Barta's bound for the Heisenberg model on a 16-site fragment of the honeycomb lattice

For 16 spins 1/2, H = Σ Sᵢ·Sⱼ over 17 bonds: 1–2, 2–3, 2–5, 4–5, 4–6, 5–7, 6–9, 7–8, 7–10, 8–11, 9–10, 10–12, 11–13, 12–13, 12–15, 14–15, 15–16. Bound the lowest energy E with total Sᶻ = 0, and the step from E to the lowest energy with Sᶻ = 1.

Bounds are rounded outwards (lower ones down, upper ones up) unless marked “about”. Errors and the step's range come from the printed bounds.

Rotating the sublattice {1,3,5,6,8,10,13,15} by π about z (Marshall) makes every exchange element −1/2, so E ≥ min Hψ/ψ for any ψ > 0 on the 12,870 configurations with 8 spins down. By Lieb–Mattis the ground state has spin (8 − 8)/2 = 0, so E is its energy. If a counts antiparallel bonds, ψ = 1 has Hψ/ψ = 4.25 − a. As a is at most 17 and averages 17×2×8×8/(16×15) = 136/15, −12.75 ≤ E ≤ −4.816.

Take ψ = tᵃ with t = 1.36. Exchanging an antiparallel bond's spins adds −½t^(the change in a) to the diagonal energy. The worst configuration at each a:
a | configurations | down spins of the worst | Hψ/ψ
17 | 2 | {1,3,5,6,8,10,13,15} | −4.25 − ½(8t⁻² + 4t⁻³ + 5t⁻⁴) ≥ −7.939
15 | 34 | {1,3,4,7,9,11,12,15} | −3.25 − ½(4 + 2t⁻¹ + 6t⁻² + 2t⁻³ + t⁻⁴) ≥ −8.151
14 | 112 | {1,3,5,6,7,11,12,15} | −2.75 − ½(5 + 3t⁻¹ + 6t⁻²) ≥ −7.975
13 | 378 | {1,3,6,7,8,10,13,15} | −2.25 − ½(t⁴ + 4 + t⁻¹ + 5t⁻² + t⁻³ + t⁻⁴) ≥ −8.025
12 | 858 | {1,3,4,8,9,11,12,15} | −1.75 − ½(t³ + t + 6 + 2t⁻¹ + 2t⁻²) ≥ −7.964
11 | 1782 | {1,3,4,6,8,10,12,15} | −1.25 − ½(2t³ + 7 + 2t⁻¹) ≥ −8.001
10 | 2220 | {1,3,6,7,8,10,12,15} | −0.75 − ½(t⁴ + t³ + t² + t + 5 + t⁻²) ≥ −8.094
9 | 2346 | {2,5,7,9,10,11,13,14} | −0.25 − ½(t³ + 3t² + 2t + 3) ≥ −7.143
8 | 2298 | {2,4,5,6,11,12,13,15} | 0.25 − ½(2t⁴ + 2t² + 4) ≥ −7.021
7 | 1586 | {1,3,6…10,14} | 0.75 − ½(2t⁴ + 3t² + 2) ≥ −6.446
6 | 820 | {1,6…11,14} | 1.25 − ½(2t⁴ + 4t²) ≥ −5.871
5 | 330 | {1,2,3,6,9,10,12,13} | 1.75 − ½(3t⁴ + 2t²) ≥ −5.232
4 | 82 | {4,5,6,7,9,10,12,13} | 2.25 − ½(2t⁴ + t³ + t²) ≥ −3.354
3 | 22 | {4…11} | 2.75 − ½(2t⁴ + t²) ≥ −1.596
So E ≥ −8.151. Raising t worsens the row a = 10, and lowering it a = 15. Numerically, those values of a hold 5.8% and 17% of the true state's weight.

For comparison, H is the sum of the stars of 1, 2 and 3 bonds around {1,3,5,6,8,10,13,15}, with the minima −(1 + 2)/4, −(2 + 2)/4 and −(3 + 2)/4, so E ≥ −2×0.75 − 3×1 − 3×1.25 = −8.25.

The eigenvector certifies −7.00093 ≤ E ≤ −7.00092. Barta's and Rayleigh's bounds, each optimized, with parameters counted after symmetry and errors relative to that upper end:
  tᵃ (1 parameter): −8.134 (16%) and −6.681 (4.6%)
  a factor per bond (8 parameters): −7.646 (9.2%) and −6.780 (3.2%)
  + pairs at distance 2 (19 parameters, 0.2 s): −7.433 (6.2%) and −6.863 (2.0%)
  + all pairs (43 parameters, 0.5 s): −7.240 (3.4%) and −6.952 (0.70%)
Rayleigh's best t is about 1.589, and at its unrounded value Barta's bound is about −10.7.

With 7 spins down, such functions give [−7.215, −6.962]. So by them alone the singlet–triplet gap lies between −7.215 + 6.952 = −0.263 and −6.962 + 7.24 = 0.278, which doesn't even show its sign. That sector's eigenvector certifies [−6.97597, −6.97596], and the two eigenvectors narrow the difference to [0.02495, 0.02497].